Closed-form bounds for a C₂₂H₁₆ hydrocarbon with four hexagons in the Hubbard model

The molecule is C₂₂H₁₆, with the SMILES C=Cc1ccc2ccc3cc(-c4ccccc4)ccc3c2c1. Its 22 carbons, numbered in that order, have one π orbital each, and the 25 bonds are 1–2–…–17, 18–19–20–21–22, 3–22, 6–21, 9–20, 11–18 and 12–17. The Hamiltonian is H = −t Σ hᵢⱼ + U Σ nᵢ↑nᵢ↓, where hᵢⱼ = Σσ (c†ᵢσ cⱼσ + h.c.) hops along a bond. Here t = 1 and U = 6, so energies are in units of t.

We bracket E₀, the lowest energy of this finite lattice model with 22 π electrons, from the bond graph and its spectrum. Working figures are rounded, while bounds come from interval arithmetic.

Bounds are rounded outwards (lower ones down, upper ones up), and working figures to the nearest. Gaps and percentages come from the printed bounds, and a percentage after “at least” is rounded down.

The graph is bipartite, with the 11 atoms 1, 3, 5, 7, 9, 11, 13, 15, 17, 19 and 21 on one sublattice and 11 on the other, so by Lieb's theorem the ground state has spin 0. Its adjacency matrix A has no zero eigenvalues, and the eigenvalues are ±x, where y = x² solves y¹¹ − 25y¹⁰ + 265y⁹ − … − 100 = 0. So x = 2.47619, 2.22383, 1.96687, 1.67630, 1.41421, 1.34530, 1 (twice), 0.86878, 0.63813 and 0.52220. Dropping the repulsion gives E₀ ≥ −2Σx ≥ −30.264.

At half filling the repulsion equals 3Σ(nᵢ − 1)². Shared equally among each atom's bonds, it leaves 25 dimers, whose lowest states are singlets at w/2 − √(w²/4 + 4), with w the mean of 6/degree over the two ends.

degrees | bonds | w | energy ≥
1 and 2 | 1 | 9/2 | −0.7604
2 and 2 | 7 | 3 | −1.0000
2 and 3 | 13 | 5/2 | −1.1085
3 and 3 | 4 | 2 | −1.2361

These add up to −27.1153. Give each atom all of its repulsion and half of each hop. Its d neighbours act as one orbital with hopping √d/2, so that star's lowest energy is 1.5 − √(2.25 + d). With one of degree 1, 14 of degree 2 and seven of degree 3, E₀ ≥ −0.3028 − 14×0.5616 − 7×0.7913 = −13.7043.

Langer and Mattis's bound splits H − 33 by spin, into two copies of Tσ + 1.5Σsᵢ(nᵢσ − ½), where Tσ is one spin's hopping and sᵢ = 2nᵢ,−σ − 1 = ±1 is conserved. With s the diagonal matrix of those signs, each is at least −½tr√(A² + 2.25 − 1.5(As + sA)). Changing sign on one sublattice reverses only the last term, so by concavity it can be dropped:
E₀ ≥ 33 − tr√(A² + 2.25) ≈ 33 − 2(2.8951 + 2.6824 + 2.4736 + 2.2494 + 2.0616 + 2.0149 + 2×1.8028 + 1.7334 + 1.6301 + 1.5883) = −12.8688, and the certified bound is E₀ ≥ −12.869.

For upper bounds, let the two spins fill the negative levels of −A with opposite staggered potentials ±Δ. At Δ = 2.6, with ω = √(x² + Δ²), each eigenvalue ±x contributes −x²/ω to the hopping energy and Δ/ω to the total staggered moment.

x | eigenvalues | ω | x²/ω | Δ/ω
2.47619 | 2 | 3.59048 | 1.70772 | 0.72414
2.22383 | 2 | 3.42132 | 1.44547 | 0.75994
1.96687 | 2 | 3.26015 | 1.18663 | 0.79751
1.67630 | 2 | 3.09354 | 0.90834 | 0.84046
1.41421 | 2 | 2.95973 | 0.67573 | 0.87846
1.34530 | 2 | 2.92743 | 0.61823 | 0.88815
1.00000 | 4 | 2.78568 | 0.35898 | 0.93334
0.86878 | 2 | 2.74131 | 0.27534 | 0.94845
0.63813 | 2 | 2.67716 | 0.15211 | 0.97118
0.52220 | 2 | 2.65192 | 0.10283 | 0.98042

The hopping energy is −15.58072, and the moment per atom is m = 0.877763. Each atom's double occupancy is (1 − mᵢ²)/4, and uneven moments only lower the total, so this spin-density wave's repulsion is at most 33(1 − m²) ≈ 7.57456, and E₀ ≤ −8.006. A self-consistent unrestricted determinant reaches −8.027, with |n↑ − n↓| = 0.94 (1), 0.89 (2, 4, 5, 7, 8, 10, 13, 14, 15, 16, 17, 18, 19, 22) and 0.84 (3, 6, 9, 11, 12, 20, 21) on the atoms in brackets.

A product of singlets puts the six-electron ground state on the hexagons {3, 4, 5, 6, 21, 22}, {9, 10, 11, 18, 19, 20} and {12, 13, 14, 15, 16, 17} (at most −2.6485 each) and the two-electron one on 1–2 and 7–8 (3 − √13 = −0.6056 each). The other five bonds average to zero, so E₀ ≤ −9.156.

With the product of singlets, −12.869 ≤ E₀ ≤ −9.156, a gap of 41% of that state's binding energy from separate atoms. A matrix-product state of bond dimension 200 reaches −10.295, so at least 30% of that gap is on the upper side. Redoing the closed-form constructions at other U, with Δ retuned (to 0, the free determinant, for U ≤ 2), gives:

U | E₀ ≥ | ≤ spin-density wave | ≤ product of singlets | gap to the best of these
0.5 | −27.670 | −27.513 | −25.356 | 0.57%
1 | −25.378 | −24.763 | −22.926 | 2.5%
2 | −21.584 | −19.263 | −18.700 | 12%
4 | −16.287 | −11.493 | −12.662 | 29%
8 | −10.535 | −6.107 | −7.088 | 49%
16 | −5.925 | −3.106 | −3.673 | 61%